4 particles with the screened vortex repulsion K₀(2r) in a periodic 2D cell

4 identical classical particles lie in a periodic cell of area 4, which is a square. They and their images interact by v(r) = K₀(2r). Enclose e₀, the least value of the energy per particle e.

Bounds, including those on the frustration, are rounded outwards (lower ones down, upper ones up). Gaps come from the printed bounds.

The edges are 2, 2, and the wave exp(2πik·x) with indices (n₁ n₂) has k² = q/4, where q = n₁² + n₂². Take Ewald's split v = s + w with s = ∫ exp(−τr²) exp(−1/τ) dτ/(2τ) over τ > π, and let a hat denote the Fourier transform. Then e = b + ½ Σ s(r) + ½ Σ m ŵ(k). The first sum is over a particle's partners and images, averaged over particles, and the second over k ≠ 0, with m = |Σ exp(2πik·x)|²/16. The constant is b = [ŵ(0) − w(0)]/2 = 0.355734874. Both sums are nonnegative, so e₀ ≥ 0.3557.

A Bravais lattice fits if its reciprocal basis has integer indices with determinant ±4. The best found are:
basis | q | first three r (partners) | ½ Σ s | ½ Σ m ŵ | e, at most
(2 0) (1 2) | 4, 5 | 1 (2), 1.118 (4), 1.803 (4) | 0.00736468 | 0.00792102 | 0.37102058
(2 0) (0 2) | 4, 4 | 1 (4), 1.414 (4), 2 (4) | 0.00860 | 0.00929 | 0.37363
(1 1) (2 −2) | 2, 8 | 0.707 (2), 1.414 (4), 1.581 (4) | 0.0359 | 0.0403 | 0.4320
(1 0) (0 4) | 1, 16 | 0.5 (2), 1 (2), 1.5 (2) | 0.1345 | 0.1548 | 0.646
None of 304 numerical descents beats the first.

Following Delsarte and Yudin, move a function g(x) = Σ g_k cos(2πk·x)/4 from the first sum to the second. Both stay nonnegative if g lies below s summed over images and g_k ≥ −ŵ(k), and the bound rises by [g₀ − g(0)]/2. Linear programs find g, and Taylor bounds on boxes prove the inequality. Gaps are relative to the 0.0153 between b and the upper bound. Unused waves have g_k = 0, so their ½ Σ m ŵ is dropped, which is listed for the best trial on the same scale. The relaxed (dual) optimum can give an unused wave an impossible m ≤ −0.002, and the first with k² < 5.5 is named.
q up to | waves | lower bound | gap | dropped | violated | seconds
1 | 4 | 0.36260 | 55% | 52% | m(2 2) = −0.31 | 0.07
2 | 8 | 0.36261 | 55% | 52% | m(2 2) = −0.33 | 0.1
4 | 12 | 0.36563 | 35% | 22% | m(2 2) = −0.33 | 0.04
8 | 24 | 0.3709393 | 0.53% | under 0.1% | m(3 0) = −0.50 | 0.2 (second of two passes)
13 | 44 | 0.37102036 | 0.0014% | under 0.1% | – | 0.05 (second of two passes)
So 0.37102036 ≤ e₀ ≤ 0.37102058. The smallest gaps also reflect the solver's tolerance, which tightens from row to row.

The waves of the best certificate, with m averaged over those related by symmetry (uncertified; 0 means zero within the solvers' tolerance):
indices | number | q | k | ŵ | ŵ + g_k | m, relaxed | m, trial
(1 0) | 4 | 1 | 0.500 | 0.150 | 0.0861 | 0 | 0
(1 1) | 4 | 2 | 0.707 | 0.0400 | 0.00029 | 0 | 0
(2 0) | 4 | 4 | 1.000 | 0.00454 | 0 | 0.50 | 0.50
(2 1) | 8 | 5 | 1.118 | 0.00169 | 0 | 0.50 | 0.50
(2 2) | 4 | 8 | 1.414 | 0.000103 | 2.4×10⁻⁶ | 0 | 0
(3 0) | 4 | 9 | 1.500 | 4.19×10⁻⁵ | 0.0015 | 0 | 0
(3 1) | 8 | 10 | 1.581 | 1.73×10⁻⁵ | 4.6×10⁻⁵ | 0 | 0
(3 2) | 8 | 13 | 1.803 | 1.27×10⁻⁶ | 0 | 0.50 | 0.50

The infinite triangular crystal has e = 0.36993833. This cell provably frustrates it, by between 0.00108 and 0.00109 per particle.